The transverse-field Ising model on a square gyrobicupola, at Γ = 1

With Pauli matrices on 16 sites, H = C − Γ Σ Xᵢ and C = Σ J ZᵢZⱼ over 32 bonds:
J = 1 on 1–2, 1–8, 2–3, 3–4, 4–5, 5–6, 6–7, 7–8
J = −1 on 1–9, 1–16, 2–9, 2–13, 3–10, 3–13, 4–10, 4–14, 5–11, 5–14, 6–11, 6–15, 7–12, 7–15, 8–12, 8–16, 9–10, 9–12, 10–11, 11–12, 13–14, 13–16, 14–15, 15–16
Bound the lowest energy E₀.

Bounds are rounded outwards (lower ones down, upper ones up), and the values g(b) are rounded down before they are summed. Errors come from the printed bounds.

C is least, −16, in 98 configurations, such as all up, which frustrates 1–2, 1–8, 2–3, 3–4, 4–5, 5–6, 6–7, 7–8. So −16 − 16×1 = −32 ≤ E₀ ≤ −16. Give each site half of its bonds' energy, of size at most ½Σ|J|. Xᵢ anticommutes with that, so E₀ ≥ −16×√(1² + 2²) ≥ −35.778. That ignores frustration. Sharing out only 0.3C, and bounding the rest by C's minimum, E₀ ≥ −0.7×16 − 16×√(1² + 0.6²) ≥ −29.860.

No off-diagonal element is positive, so E₀ ≥ min Hψ/ψ over configurations, for any ψ > 0 (Barta). Take ψ = r^(C/2) with r = 0.697. If flipping site i raises C by 2bᵢ, then Hψ/ψ = Σ g(bᵢ) with g(b) = −b/2 − 0.697ᵇ, which is at least −2.237 at b = 4, −1.486 at 2, −1 at 0, −1.059 at −2, −2.238 at −4. The worst configuration at each value of C:
C | configurations | down spins of the worst | Hψ/ψ
−16 | 98 | {} | 8g(4) + 8g(0) ≥ −25.896
−12 | 1232 | {1,2} | 5g(4) + 4g(2) + 5g(0) + 2g(−2) ≥ −24.247
−8 | 8024 | {9} | 5g(4) + 2g(2) + 6g(0) + 2g(−2) + g(−4) ≥ −24.513
−4 | 15,728 | {1,2,3,4} | 3g(4) + 4g(2) + 5g(0) + 2g(−2) + 2g(−4) ≥ −24.249
0 | 17,772 | {1…5} | 2g(4) + 4g(2) + 5g(0) + 2g(−2) + 3g(−4) ≥ −24.25
4 | 13,104 | {1…6} | g(4) + 4g(2) + 5g(0) + 2g(−2) + 4g(−4) ≥ −24.251
8 | 6552 | {1…7} | g(4) + 2g(2) + 6g(0) + 2g(−2) + 5g(−4) ≥ −24.517
12 | 2448 | {3…9} | 2g(2) + 5g(0) + 4g(−2) + 5g(−4) ≥ −23.398
16 | 578 | {1…8} | 8g(0) + 8g(−4) ≥ −25.904
So Barta's bound is E₀ ≥ −25.904.

The eigenvector certifies −23.20872 ≤ E₀ ≤ −23.20871. It has mean X ≈ 0.60, and weight ≈ 0.60 on the 98 minima of C. Optimized Barta and Rayleigh bounds, with sizes counted after symmetry, and errors from that upper end relative to the 7.20871 that it gains below −16:
  log ψ ∝ C (1 parameter, 0.1 s): −25.889 (37%) and −22.221 (14%)
  a weight per bond (3 parameters, 0.1 s): −24.942 (24%) and −22.576 (8.8%)
  + ZᵢZⱼ at distance 2 (8 parameters, 0.2 s): −24.004 (11%) and −23.089 (1.7%)
  + all ZᵢZⱼ (12 parameters, 0.3 s): −23.702 (6.8%) and −23.126 (1.1%)
  + any function of each bᵢ (16 parameters, 0.3 s): −23.440 (3.2%) and −23.159 (0.69%)
Minimizing ⟨H⟩ subject only to ⟨O†O⟩ ≥ 0 needs no enumeration. It gives −24.385 (16%; 38 moments) with O spanned by 1 and single Paulis, −24.256 (15%; 100 moments) with bond ZZ too and −23.317 (1.5%; 785 moments, 3 s) with all bond strings.

The two simple lower bounds at other fields, each retuned, with wC shared out among the sites and the rest bounded by C's minimum:
Γ | w | anticommutation ≥ | r | Barta ≥ | E₀ ≤
0.25 | 0.05 | −19.51 | 0.5 | −18.13 | −17.36
3 | 0.85 | −57.58 | 0.8553 | −52.85 | −50.39
10 | 1 | −163.17 | 0.9516 | −161.61 | −160.77